Which parts of the repulsion open the window

Example 1: SH⁺ at 1.21 Å (singlet), in cc-pVDZ

SH⁺, with its nuclei 1.21 Å apart along z. We keep 6 electrons in 18 localized RHF/cc-pVDZ orbitals, and freeze 10 core electrons. They are 3 filled, 2 empty valence and 13 outer.

H is the Hamiltonian in these orbitals, defined by its integrals rounded to doubles, and E₀ is its lowest singlet energy, in this finite basis and not the continuum. Energies are in millihartree, measured from the Hartree–Fock energy, rounded to −397.64740 hartree. Hartree–Fock means the solution that our iterations reach, which need not be the lowest. Bounds are proved, rounding errors included, and other numbers are only computed. The bounds are rounded outwards, and the windows between them come from the printed numbers. A solve can stop short of its optimum, usually by under 0.1 millihartree, so two solves of the same program can differ slightly.

A lower bound L comes from a semidefinite program that writes H − L as a sum of squares, plus terms that vanish at this electron number and spin. The P, Q and G conditions supply the squares O†O in which O is a sum of terms a_p a_q (P), of terms a†_p a†_q (Q), or of terms a†_p a_q and a constant (G). The T2′ condition supplies (C + u)†(C + u) + (C + v)(C + v)†, whose three-body parts cancel. Here C is a sum of cubic terms a†_p a_q a_r, and u and v are sums of single annihilators. The T1 condition supplies C†C + CC† with C a sum of terms a_p a_q a_r. For a singlet, T1 and T2′ each split by the spin of C, into a doublet and a quartet part. The quartet part of T2′ has no u or v, so it is plain T2. The dual program minimizes the energy over one- and two-electron density matrices that give the vanishing terms a zero mean and no allowed square a negative one. No real state need have these relaxed density matrices. A square's mean is a quadratic form in its coefficients, so each condition says that this form's matrix has no negative eigenvalue. To write it, we normal-order the terms with respect to Hartree–Fock, and count distinct products of spin-orbital operators as orthonormal.

In the tables of lower bounds, each row adds its own conditions to P, Q and G. T2′ there means its doublet part. Some rows restrict the index triples pqr of C, but not u and v. Occupied means filled in Hartree–Fock, and outer orbitals are the empty ones beyond the valence shells. Before the bound comes the lowest eigenvalue of the added matrix at the relaxed density matrices of P, Q and G, in thousandths. A negative eigenvalue is a violation, and any above −0.05 is shown as 0. Upper bounds come from selected-CI trial states of up to about a million determinants. For each state we try two or more choices of orbitals and starting point, suggested by a rough solve with the whole T2′ doublet, and keep the most promising. The number in brackets after each upper bound is the state's second-order perturbation correction, which estimates how far the bound is from the truth, unless the search has missed a lower state. Where a second-order correction has too many terms to sum, we estimate it from a random sample of them.

Write H as its Hartree–Fock energy plus F + V, where F is the Fock operator and V the repulsion, both normal-ordered with respect to Hartree–Fock. Without V the lower bound would be exact: the orbital energies have a gap of 354, and for any chemical potential μ in that gap, F − μ(N̂ − N) is a sum of squares, where N̂ counts the electrons and N is their number. To see what makes it inexact we now alter H, and let E₀ be the lowest singlet energy of each altered Hamiltonian.

First we raise the energy of every empty orbital in F by δ, which weakens the correlation. Let E₂ be the second-order (MP2) energy. From the second table on, the exponent is the power of E₂ that the window follows since the table before, wherever both windows exceed 0.02.

At δ = 2000, E₂ = −38.7 and E₀ ≤ −42.012 (0.00).
conditions | T2′ triples | lowest eigenvalue | E₀ ≥ | window
P, Q and G alone | 0 | – | −47.347 | 5.335
T1 | – | −0.6 | −46.456 | 4.444
T2′ with at most one outer index | 1100 | −0.7 | −42.665 | 0.653
T2′ in full | 5832 | −1.7 | −42.029 | 0.017

At δ = 800, E₂ = −60.9 and E₀ ≤ −69.581 (0.00).
conditions | T2′ triples | lowest eigenvalue | E₀ ≥ | window | exponent
P, Q and G alone | 0 | – | −78.990 | 9.409 | 1.3
T1 | – | −1.6 | −77.512 | 7.931 | 1.3
T2′ with at most one outer index | 1100 | −2.2 | −71.532 | 1.951 | 2.4
T2′ in full | 5832 | −4.9 | −69.655 | 0.074 | –

At δ = 300, E₂ = −80.5 and E₀ ≤ −97.185 (0.00).
conditions | T2′ triples | lowest eigenvalue | E₀ ≥ | window | exponent
P, Q and G alone | 0 | – | −111.802 | 14.617 | 1.6
T1 | – | −3.0 | −109.821 | 12.636 | 1.7
T2′ with at most one outer index | 1100 | −5.2 | −101.224 | 4.039 | 2.6
T2′ in full | 5832 | −10.3 | −97.421 | 0.236 | 4.2

At δ = 0, E₂ = −100.4 and E₀ ≤ −147.682 (0.00).
conditions | T2′ triples | lowest eigenvalue | E₀ ≥ | window | exponent
P, Q and G alone | 0 | – | −189.711 | 42.029 | 4.8
T1 | – | −8.5 | −186.074 | 38.392 | 5.0
T2′ with at most one outer index | 1100 | −29.8 | −159.918 | 12.236 | 5.0
T2′ in full | 5832 | −39.7 | −150.597 | 2.915 | 11.4

At δ = −100, E₂ = −109.8 and E₀ ≤ −336.359 (0.00).
conditions | T2′ triples | lowest eigenvalue | E₀ ≥ | window | exponent
P, Q and G alone | 0 | – | −362.158 | 25.799 | −5.5
T1 | – | −6.2 | −359.581 | 23.222 | −5.6
T2′ with at most one outer index | 1100 | −20.8 | −344.267 | 7.908 | −4.9
T2′ in full | 5832 | −34.1 | −337.361 | 1.002 | −11.9

Now we go back to the true F and V, but keep only some classes of V's terms. The class (pq|rs) holds the terms that move one electron from q to p and another from s to r, and their adjoints, where f is a filled orbital and e an empty one.
- (fe|fe): double excitations.
- (fe|ef): exchange between a hole and a particle.
- (ff|ee): attraction between a hole and a particle.
- (ff|ff): scattering of two holes.
- (ee|ee): scattering of two particles.
- (ff|fe): a hole making a particle–hole pair.
- (ee|fe): a particle making a particle–hole pair.
We start from all of them. Each round tries removing each class but the double excitations, and keeps the removal that leaves the narrowest T2′ window. We never keep the attraction without both kinds of scattering, which balance it. Before each result we give the first-order change in energy, from the previous trial state. The count of electrons is for the new trial state.

Round 1.
removed | first-order change | electrons in empty orbitals | E₀ ≤ | with P, Q and G, ≥ | window | lowest T2′ eigenvalue | with T2′, ≥ | window
(fe|ef) | −51.1 | 1.144 | −234.24 (0.00) | −286.47 | 52.23 | −56.9 | −238.84 | 4.60
(ff|ee) | 1057.4 | 0.028 | −59.06 (0.00) | −60.56 | 1.50 | −0.8 | −59.26 | 0.20
(ff|ff) and (ff|ee) | 760.1 | 0.037 | −68.13 (0.00) | −71.68 | 3.55 | −1.8 | −68.32 | 0.19
(ee|ee) and (ff|ee) | 766.6 | 0.039 | −69.49 (0.00) | −73.47 | 3.98 | −1.9 | −69.69 | 0.20
(ff|fe) | 13.0 | 1.985 | −203.99 (0.00) | −240.40 | 36.41 | −38.3 | −205.73 | 1.74
(ee|fe) | 30.1 | 1.977 | −191.34 (0.00) | −227.50 | 36.16 | −37.6 | −193.06 | 1.72
We remove (ff|ff) and (ff|ee).

Round 2.
removed | first-order change | electrons in empty orbitals | E₀ ≤ | with P, Q and G, ≥ | window | lowest T2′ eigenvalue | with T2′, ≥ | window
(fe|ef) | −9.3 | 0.051 | −79.51 (0.00) | −83.85 | 4.34 | −2.2 | −79.81 | 0.30
(ee|ee) | −11.9 | 0.057 | −83.09 (0.00) | −94.51 | 11.42 | −6.8 | −83.21 | 0.12
(ff|fe) | 0.2 | 0.038 | −68.62 (0.00) | −72.35 | 3.73 | −1.8 | −68.80 | 0.18
(ee|fe) | 0.8 | 0.038 | −68.35 (0.00) | −72.13 | 3.78 | −1.8 | −68.52 | 0.17
We remove (ee|ee).

Round 3.
removed | first-order change | electrons in empty orbitals | E₀ ≤ | with P, Q and G, ≥ | window | lowest T2′ eigenvalue | with T2′, ≥ | window
(fe|ef) | −13.5 | 0.084 | −100.07 (0.00) | −115.30 | 15.23 | −9.5 | −100.17 | 0.10
(ff|fe) | 0.4 | 0.059 | −83.97 (0.00) | −96.06 | 12.09 | −6.9 | −84.09 | 0.12
(ee|fe) | 1.5 | 0.058 | −83.40 (0.00) | −95.08 | 11.68 | −6.7 | −83.53 | 0.13
We remove (fe|ef).

Example 2: hydrogen sulfide with its H2–S–H3 angle at 145°, in cc-pVDZ

The definitions and methods carry over from above, with every symbol now referring to this example.

Hydrogen sulfide (H₂S, SMILES S), with its H2–S–H3 angle set to 145°. Its nuclei are fixed at these points, in Å:
S 0 0 0.044
H2 0 −1.265 −0.355
H3 0 1.265 −0.355
We keep 8 electrons in 23 localized RHF/cc-pVDZ orbitals, and freeze 10 core electrons. They are 4 filled, 2 empty valence and 17 outer.

Energies are in millihartree, measured from the Hartree–Fock energy, rounded to −398.62626 hartree.

In the tables of lower bounds, each row adds its own conditions to P, Q and G. Before the bound comes the lowest eigenvalue of the added matrix at the relaxed density matrices of P, Q and G (in the last row, of T1 and the T2 quartet at those of T2′), in thousandths.

Write H as its Hartree–Fock energy plus F + V, where F is the Fock operator and V the repulsion, both normal-ordered with respect to Hartree–Fock. Without V the lower bound would be exact: the orbital energies have a gap of 465, and for any chemical potential μ in that gap, F − μ(N̂ − N) is a sum of squares, where N̂ counts the electrons and N is their number.

First we replace V by λV, to see how fast each window opens. Second order (MP2) gives E₀ ≈ −148.4 λ². From the second table on, the exponent is the power of λ that the window follows since the table before, wherever both windows exceed 0.02.

At λ = 0.2, second order gives −5.9, and E₀ ≤ −6.102 (0.00).
conditions | T2′ triples | lowest eigenvalue | E₀ ≥ | window
P, Q and G alone | 0 | – | −7.197 | 1.095
T1 | – | −0.2 | −6.994 | 0.892
T2′ with a repeated index | 1541 | −0.2 | −7.115 | 1.013
T2′ in full | 12167 | −0.6 | −6.105 | 0.003
T2′, T1 and the T2 quartet | – | 0 | −6.105 | 0.003

At λ = 0.5, second order gives −37.1, and E₀ ≤ −39.954 (0.00).
conditions | T2′ triples | lowest eigenvalue | E₀ ≥ | window | exponent
P, Q and G alone | 0 | – | −47.545 | 7.591 | 2.1
T1 | – | −1.5 | −46.140 | 6.186 | 2.1
T2′ with a repeated index | 1541 | −1.1 | −46.922 | 6.968 | 2.1
T2′ in full | 12167 | −4.4 | −39.994 | 0.040 | –
T2′, T1 and the T2 quartet | – | 0 | −39.994 | 0.040 | –

At λ = 0.7, second order gives −72.7, and E₀ ≤ −81.037 (0.00).
conditions | T2′ triples | lowest eigenvalue | E₀ ≥ | window | exponent
P, Q and G alone | 0 | – | −97.431 | 16.394 | 2.3
T1 | – | −3.4 | −94.550 | 13.513 | 2.3
T2′ with a repeated index | 1541 | −2.5 | −96.079 | 15.042 | 2.3
T2′ in full | 12167 | −9.6 | −81.223 | 0.186 | 4.6
T2′, T1 and the T2 quartet | – | 0 | −81.223 | 0.186 | 4.6

At λ = 1, second order gives −148.4, and E₀ ≤ −175.304 (−0.02).
conditions | T2′ triples | lowest eigenvalue | E₀ ≥ | window | exponent
P, Q and G alone | 0 | – | −215.587 | 40.283 | 2.5
T1 | – | −8.7 | −209.412 | 34.108 | 2.6
T2′ with a repeated index | 1541 | −7.5 | −212.138 | 36.834 | 2.5
T2′ in full | 12167 | −24.3 | −176.441 | 1.137 | 5.1
T2′, T1 and the T2 quartet | – | 0 | −176.440 | 1.136 | 5.1

At λ = 1.4, second order gives −290.9, and E₀ ≤ −379.215 (−0.33).
conditions | T2′ triples | lowest eigenvalue | E₀ ≥ | window | exponent
P, Q and G alone | 0 | – | −496.556 | 117.341 | 3.2
T1 | – | −26.1 | −483.732 | 104.517 | 3.3
T2′ with a repeated index | 1541 | −28.6 | −483.793 | 104.578 | 3.1
T2′ in full | 12167 | −80.0 | −389.745 | 10.530 | 6.6
T2′, T1 and the T2 quartet | – | −0.6 | −389.744 | 10.529 | 6.6

Now we go back to the true F and V, but keep only some classes of V's terms.
We start from all of them.

Round 1.
removed | first-order change | electrons in empty orbitals | E₀ ≤ | with P, Q and G, ≥ | window | lowest T2′ eigenvalue | with T2′, ≥ | window
(fe|ef) | −50.9 | 0.394 | −254.72 (−0.07) | −333.44 | 78.72 | −57.0 | −258.30 | 3.58
(ff|ee) | 198.2 | 0.041 | −87.05 (0.00) | −90.34 | 3.29 | −1.4 | −87.50 | 0.45
(ff|ff) and (ff|ee) | 147.4 | 0.053 | −98.75 (0.00) | −105.83 | 7.08 | −2.6 | −99.18 | 0.43
(ee|ee) and (ff|ee) | 140.7 | 0.056 | −101.44 (0.00) | −109.26 | 7.82 | −2.7 | −101.88 | 0.44
(ff|fe) | 1.7 | 0.204 | −181.94 (−0.03) | −235.42 | 53.48 | −33.8 | −184.50 | 2.56
(ee|fe) | 8.3 | 0.194 | −178.40 (−0.02) | −235.59 | 57.19 | −35.1 | −181.05 | 2.65
We remove (ff|ff) and (ff|ee).

Round 2.
removed | first-order change | electrons in empty orbitals | E₀ ≤ | with P, Q and G, ≥ | window | lowest T2′ eigenvalue | with T2′, ≥ | window
(fe|ef) | −16.2 | 0.079 | −119.17 (0.00) | −128.42 | 9.25 | −3.6 | −119.94 | 0.77
(ee|ee) | −16.0 | 0.078 | −118.44 (−0.01) | −140.19 | 21.75 | −9.4 | −118.70 | 0.26
(ff|fe) | 0.2 | 0.055 | −100.07 (0.00) | −107.57 | 7.50 | −2.6 | −100.48 | 0.41
(ee|fe) | 1.6 | 0.054 | −99.37 (0.00) | −107.07 | 7.70 | −2.6 | −99.78 | 0.41
We remove (ee|ee).

Round 3.
removed | first-order change | electrons in empty orbitals | E₀ ≤ | with P, Q and G, ≥ | window | lowest T2′ eigenvalue | with T2′, ≥ | window
(fe|ef) | −22.5 | 0.123 | −148.05 (−0.01) | −179.03 | 30.98 | −14.1 | −148.33 | 0.28
(ff|fe) | 0.4 | 0.081 | −120.53 (−0.01) | −144.23 | 23.70 | −9.8 | −120.84 | 0.31
(ee|fe) | 2.7 | 0.079 | −119.31 (0.00) | −142.42 | 23.11 | −9.4 | −119.63 | 0.32
We remove (fe|ef).

Example 3: diphosphene with its P2–H4 bond stretched to 1.95 Å, in 6-31+G

The definitions and methods carry over from above, with every symbol now referring to this example.

Diphosphene (H₂P₂, SMILES P=P, with its heavy atoms numbered from the left), with its P2–H4 bond stretched from 1.40 to 1.95 Å. Its nuclei are fixed at these points, in Å:
P1 0.103 −1.004 0
P2 −0.137 0.997 0
H3 −1.271 −1.287 0
H4 1.773 1.391 0
We keep 12 electrons in 28 localized RHF/6-31+G orbitals, and freeze 20 core electrons. They are 6 filled, 4 empty valence and 18 outer.

Energies are in millihartree, measured from the Hartree–Fock energy, rounded to −682.43337 hartree.

We use the doublet part of T2′, in which C has spin ½ and is a sum of terms E_pq a_r, where E_pq = a†_p↑ a_q↑ + a†_p↓ a_q↓.

In the tables of lower bounds, each row adds its own conditions to P, Q and G. Before the bound comes the lowest eigenvalue of the added matrix at the relaxed density matrices of P, Q and G, in thousandths.

Write H as its Hartree–Fock energy plus F + V, where F is the Fock operator and V the repulsion, both normal-ordered with respect to Hartree–Fock. Without V the lower bound would be exact: the orbital energies have a gap of 347, and for any chemical potential μ in that gap, F − μ(N̂ − N) is a sum of squares, where N̂ counts the electrons and N is their number.

First we replace V by λV, to see how fast each window opens. Second order (MP2) gives E₀ ≈ −136.1 λ². From the second table on, the exponent is the power of λ that the window follows since the table before, wherever both windows exceed 0.02.

At λ = 0.25, second order gives −8.5, and E₀ ≤ −8.833 (0.00).
conditions | T2′ triples | lowest eigenvalue | E₀ ≥ | window
P, Q and G alone | 0 | – | −10.878 | 2.045
T2′ with no outer index | 1000 | −0.9 | −10.217 | 1.384
T2′ in full | 21952 | −1.3 | −8.840 | 0.007

At λ = 0.6, second order gives −49.0, and E₀ ≤ −54.624 (−0.03).
conditions | T2′ triples | lowest eigenvalue | E₀ ≥ | window | exponent
P, Q and G alone | 0 | – | −68.350 | 13.726 | 2.2
T2′ with no outer index | 1000 | −6.5 | −64.005 | 9.381 | 2.2
T2′ in full | 21952 | −9.5 | −54.795 | 0.171 | –

At λ = 0.75, second order gives −76.6, and E₀ ≤ −88.707 (−0.10).
conditions | T2′ triples | lowest eigenvalue | E₀ ≥ | window | exponent
P, Q and G alone | 0 | – | −112.139 | 23.432 | 2.4
T2′ with no outer index | 1000 | −11.4 | −104.874 | 16.167 | 2.4
T2′ in full | 21952 | −16.7 | −89.205 | 0.498 | 4.8

At λ = 1, second order gives −136.1, and E₀ ≤ −170.685 (−0.50).
conditions | T2′ triples | lowest eigenvalue | E₀ ≥ | window | exponent
P, Q and G alone | 0 | – | −220.898 | 50.213 | 2.6
T2′ with no outer index | 1000 | −27.6 | −205.931 | 35.246 | 2.7
T2′ in full | 21952 | −38.8 | −173.028 | 2.343 | 5.4

At λ = 1.25, second order gives −212.7, and E₀ ≤ −296.342 (−2.2).
conditions | T2′ triples | lowest eigenvalue | E₀ ≥ | window | exponent
P, Q and G alone | 0 | – | −397.333 | 100.991 | 3.1
T2′ with no outer index | 1000 | −69.1 | −368.407 | 72.065 | 3.2
T2′ in full | 21952 | −92.0 | −306.827 | 10.485 | 6.7

Now we go back to the true F and V, but keep only some classes of V's terms.
We start from all of them.

Round 1.
removed | first-order change | electrons in empty orbitals | E₀ ≤ | with P, Q and G, ≥ | window | lowest T2′ eigenvalue | with T2′, ≥ | window
(fe|ef) | −75.3 | 1.418 | −342.84 (−2.2) | −515.67 | 172.83 | −183.3 | −358.44 | 15.60
(ff|ee) | 312.8 | 0.049 | −69.96 (−0.02) | −72.77 | 2.81 | −1.2 | −70.51 | 0.55
(ff|ff) and (ff|ee) | 226.7 | 0.069 | −81.70 (−0.09) | −89.27 | 7.57 | −3.2 | −82.32 | 0.62
(ee|ee) and (ff|ee) | 225.7 | 0.068 | −82.16 (−0.03) | −88.90 | 6.74 | −2.7 | −82.75 | 0.59
(ff|fe) | 3.7 | 0.478 | −182.93 (−0.60) | −281.92 | 98.99 | −122.5 | −190.27 | 7.34
(ee|fe) | 11.8 | 0.443 | −177.35 (−0.80) | −295.76 | 118.41 | −138.0 | −186.54 | 9.19
We remove (ff|ee).

Round 2.
removed | first-order change | electrons in empty orbitals | E₀ ≤ | with P, Q and G, ≥ | window | lowest T2′ eigenvalue | with T2′, ≥ | window
(fe|ef) | −12.9 | 0.078 | −87.27 (−0.03) | −91.39 | 4.12 | −1.5 | −88.36 | 1.09
(ff|ff) | −9.8 | 0.069 | −81.70 (−0.09) | −89.27 | 7.57 | −3.2 | −82.32 | 0.62
(ee|ee) | −10.2 | 0.068 | −82.16 (−0.03) | −88.90 | 6.74 | −2.7 | −82.75 | 0.59
(ff|fe) | 0.4 | 0.050 | −70.73 (−0.02) | −73.89 | 3.16 | −1.3 | −71.24 | 0.51
(ee|fe) | 1.0 | 0.050 | −70.35 (−0.05) | −73.69 | 3.34 | −1.3 | −70.87 | 0.52
We remove (ff|fe).

Round 3.
removed | first-order change | electrons in empty orbitals | E₀ ≤ | with P, Q and G, ≥ | window | lowest T2′ eigenvalue | with T2′, ≥ | window
(fe|ef) | −13.4 | 0.082 | −88.93 (−0.04) | −93.70 | 4.77 | −1.9 | −90.00 | 1.07
(ff|ff) | −10.0 | 0.071 | −82.81 (−0.05) | −90.92 | 8.11 | −3.2 | −83.34 | 0.53
(ee|ee) | −10.5 | 0.071 | −83.35 (−0.04) | −91.06 | 7.71 | −2.9 | −83.93 | 0.58
(ee|fe) | 3.0 | 0.048 | −69.29 (−0.01) | −71.84 | 2.55 | −1.2 | −69.67 | 0.38
We remove (ee|fe).

Round 4.
removed | first-order change | electrons in empty orbitals | E₀ ≤ | with P, Q and G, ≥ | window | lowest T2′ eigenvalue | with T2′, ≥ | window
(fe|ef) | −12.6 | 0.075 | −86.06 (−0.02) | −89.54 | 3.48 | −1.5 | −86.82 | 0.76
(ff|ff) | −9.5 | 0.066 | −80.68 (−0.05) | −87.69 | 7.01 | −3.0 | −81.10 | 0.42
(ee|ee) | −9.9 | 0.066 | −81.13 (−0.01) | −87.43 | 6.30 | −2.7 | −81.52 | 0.39
We remove (ee|ee).